Casimir bounds for Ni₈Mn₈ as a ring of 4 linked cubanes

Sites 1, 4, 5, 8, 9, 12, 13, 16 are Ni²⁺ (s = 1); sites 2, 3, 6, 7, 10, 11, 14, 15 are Mn²⁺ (s = 5/2). H = Σ J Sᵢ·Sⱼ over 28 bonds (model values, cm⁻¹):
J = 8 on 1–2, 1–3, 2–4, 3–4, 5–6, 5–7, 6–8, 7–8, 9–10, 9–11, 10–12, 11–12, 13–14, 13–15, 14–16, 15–16
J = −8 on 1–4, 5–8, 9–12, 13–16
J = 4 on 2–3, 6–7, 10–11, 14–15
J = −4 on 1–16, 4–5, 8–9, 12–13
Bound E₀, the lowest of its 1.1×10¹⁰ energies, by splitting H into solvable pieces.

Bounds are rounded outwards (lower ones down, upper ones up). Gaps, the slack and its shares come from the printed numbers.

If H is a sum of pieces, E₀ is at least the sum of their lowest eigenvalues. S(A) sums the spins on the sites A, so S(A)² = Σ s(s+1) + 2Σ Sᵢ·Sⱼ. Two such spins of sizes a and b, coupled to c (written a ⊗ b → c), have S(A)·S(B) = [c(c+1) − a(a+1) − b(b+1)]/2. Images are under the 128 symmetries generated by (6 7), (10 11), (14 15), (2 3), (1 4)(5 16)(6 14)(7 15)(8 13)(9 12) and (1 5 9 13)(2 6 10 14)(3 7 11 15)(4 8 12 16).

Minimizing each bond, E₀ ≥ −16×8×1×(5/2 + 1) − 4×8×1×1 − 4×4×1×1 − 4×4×(5/2)×(5/2 + 1) = −636. That would need S₂·S(1,3,4) = −2×3.5 − 8.75 = −15.75, below its minimum −13.75.

A star is a site with some of its neighbours. A linear program shares the couplings among stars:
  2 S₂·S(1,3,4) ≥ −2×(5/2)×(9/2 + 1) = −27.5 [8 images]
  6 S₁·S(2,3) ≥ −6×1×(5 + 1) = −36 [8 images]
  −8 S₁·S₄ ≥ −8×1×1 = −8; likewise S₅·S₈, S₉·S₁₂ and S₁₃·S₁₆
  −4 S₁·S₁₆ ≥ −4×1×1 = −4; likewise S₄·S₅, S₈·S₉ and S₁₂·S₁₃
Pairs in several pieces get their full J: 6 + 2 = 8 on 1–2; 2×2 = 4 on 2–3 (and pairs equivalent by symmetry). So E₀ ≥ −8×27.5 − 8×36 − 4×8 − 4×4 = −556. No weights do better: ⟨Sᵢ·Sⱼ⟩ = −3 on 1–2; 1 on 1–4, 1–16; −7.75 on 2–3 (and images) obeys all such inequalities at this energy. But it makes S(1,2,3,4)² = 21.5 + 2×(−4×3 + 1 − 7.75) = −16, below its minimum 0.

Adding triangles and tetrahedra:
  2 S(1,2,3,4)² ≥ 0; likewise S(5,6,7,8)², S(9,10,11,12)² and S(13,14,15,16)²
  4 S₁·S(2,3) ≥ −4×1×(5 + 1) = −24 [8 images]
  −12 S₁·S₄ ≥ −12×1×1 = −12; likewise S₅·S₈, S₉·S₁₂ and S₁₃·S₁₆
  −4 S₁·S₁₆ ≥ −4×1×1 = −4; likewise S₄·S₅, S₈·S₉ and S₁₂·S₁₃
Pairs in several pieces get their full J: 2×4 = 8 on 1–2; 4 − 12 = −8 on 1–4 (and pairs equivalent by symmetry). Subtract the squares' s(s+1) terms, 16×2 + 16×8.75 = 172. So E₀ ≥ −8×24 − 4×12 − 4×4 − 172 = −428. Bicliques such as S(1,2)·S(3,4) gain nothing.

S(A)², S(B)² and S(A)·S(B) commute, so mixed pieces are solvable too, bonded or not:
  8 S(1,4)·S(2,3) − 4 S(1,4)² + 2 S(2,3)² is least at 2 ⊗ 4 → 2: 8×(−10) − 4×6 + 2×20 = −64 [4 images]
  −4 S₁·S₁₆ ≥ −4×1×1 = −4; likewise S₄·S₅, S₈·S₉ and S₁₂·S₁₃
Subtract the squares' s(s+1) terms, −32×2 + 16×8.75 = 76. So E₀ ≥ −4×64 − 4×4 − 76 = −348.

Any state's mean energy bounds E₀ from above. A collinear state with 2, 3, 6, 7, 10, 11, 14, 15 down frustrates 2–3, 6–7, 10–11, 14–15 and gives −16×20 − 4×8 − 4×4 + 4×25 = −268. In a coupled state Sᵢ acts as gᵢS(A) (projection theorem), with g = 1 at first. Joining A to B adds the energy K times the product S(A)·S(B), where K = Σ J gᵢgⱼ over the bonds between them:
  Align S(1,4) to 2: g = 1/2, inner bonds −8×1 = −8.
  Align S(5,8) to 2: g = 1/2, inner bonds −8×1 = −8.
  Align S(9,12) to 2: g = 1/2, inner bonds −8×1 = −8.
  Align S(13,16) to 2: g = 1/2, inner bonds −8×1 = −8.
  S₁₄ with S₁₅, 5/2 ⊗ 5/2 → 4: product (20 − 8.75 − 8.75)/2 = 1.25, K = 4, energy 5; g scales by 1/2 and 1/2.
  S(13,16) with S(14,15), 2 ⊗ 4 → 2: product (6 − 6 − 20)/2 = −10, K = 4×8×(1/2)×(1/2) = 8, energy −80; g scales by (6 − 10)/6 = −2/3 and 5/3.
  S₂ with S₃, 5/2 ⊗ 5/2 → 4: product (20 − 8.75 − 8.75)/2 = 1.25, K = 4, energy 5; g scales by 1/2 and 1/2.
  S(1,4) with S(2,3), 2 ⊗ 4 → 2: product (6 − 6 − 20)/2 = −10, K = 4×8×(1/2)×(1/2) = 8, energy −80; g scales by (6 − 10)/6 = −2/3 and 5/3.
  S₁₀ with S₁₁, 5/2 ⊗ 5/2 → 4: product (20 − 8.75 − 8.75)/2 = 1.25, K = 4, energy 5; g scales by 1/2 and 1/2.
  S₆ with S₇, 5/2 ⊗ 5/2 → 4: product (20 − 8.75 − 8.75)/2 = 1.25, K = 4, energy 5; g scales by 1/2 and 1/2.
  S(1,2,3,4) with S(13,14,15,16), 2 ⊗ 2 → 4: product (20 − 6 − 6)/2 = 4, K = −4×(−1/3)×(−1/3) = −4/9, energy −16/9; g scales by 1/2 and 1/2.
  S(9,12) with S(10,11), 2 ⊗ 4 → 2: product (6 − 6 − 20)/2 = −10, K = 4×8×(1/2)×(1/2) = 8, energy −80; g scales by (6 − 10)/6 = −2/3 and 5/3.
  S(5,8) with S(6,7), 2 ⊗ 4 → 2: product (6 − 6 − 20)/2 = −10, K = 4×8×(1/2)×(1/2) = 8, energy −80; g scales by (6 − 10)/6 = −2/3 and 5/3.
  S(5,6,7,8) with S(9,10,11,12), 2 ⊗ 2 → 4: product (20 − 6 − 6)/2 = 4, K = −4×(−1/3)×(−1/3) = −4/9, energy −16/9; g scales by 1/2 and 1/2.
  S(1,2,3,4,13,14,15,16) with S(5…12), 4 ⊗ 4 → 8: product (72 − 20 − 20)/2 = 16, K = −2×4×(−1/6)×(−1/6) = −2/9, energy −32/9.
So E₀ ≤ −4×8 + 4×5 − 4×80 − 2×16/9 − 32/9 = −3052/9, with S = 8.

method | certified E₀ | relative gap to −340.80
28 bonds | ≥ −636.00 | 87%
+ 120 stars | ≥ −556.00 | 63%
+ 20 triangles and tetrahedra | ≥ −428.00 | 26%
+ 12 bicliques | ≥ −428.00 | 26%
8 pieces as above | ≥ −348.00 | 2.1%
SDP, ⟨O†O⟩ ≥ 0 for O linear in the spins (13 moments, <0.1 s) | ≥ −492.01 | 44%
SDP, O quadratic (399 moments, 0.7 s) | ≥ −342.73 | 0.57%
collinear | ≤ −268.00 | 21%
coupled | ≤ −339.11 | 0.50%
matrix-product state (80 multiplets kept, S = 8, 7 s) | ≤ −340.80 | 0

Uncertified ⟨Sᵢ·Sⱼ⟩, averaged over images, in the matrix-product state (coupled state in brackets): −2.49 (−2.50) on 1–2, 1.00 (1.00) on 1–4, 0.64 (0.44) on 1–16, 1.25 (1.25) on 2–3. The last split's slack, −340.8 + 348 = 7.2, divides among its pieces by how far their means in that state (from unrounded correlations) exceed their minima:
piece | mean | minimum | share with images
−4 S₁·S₁₆ | −2.55 | −4 | 81%
8 S(1,4)·S(2,3) − 4 S(1,4)² + 2 S(2,3)² | −63.65 | −64 | 19%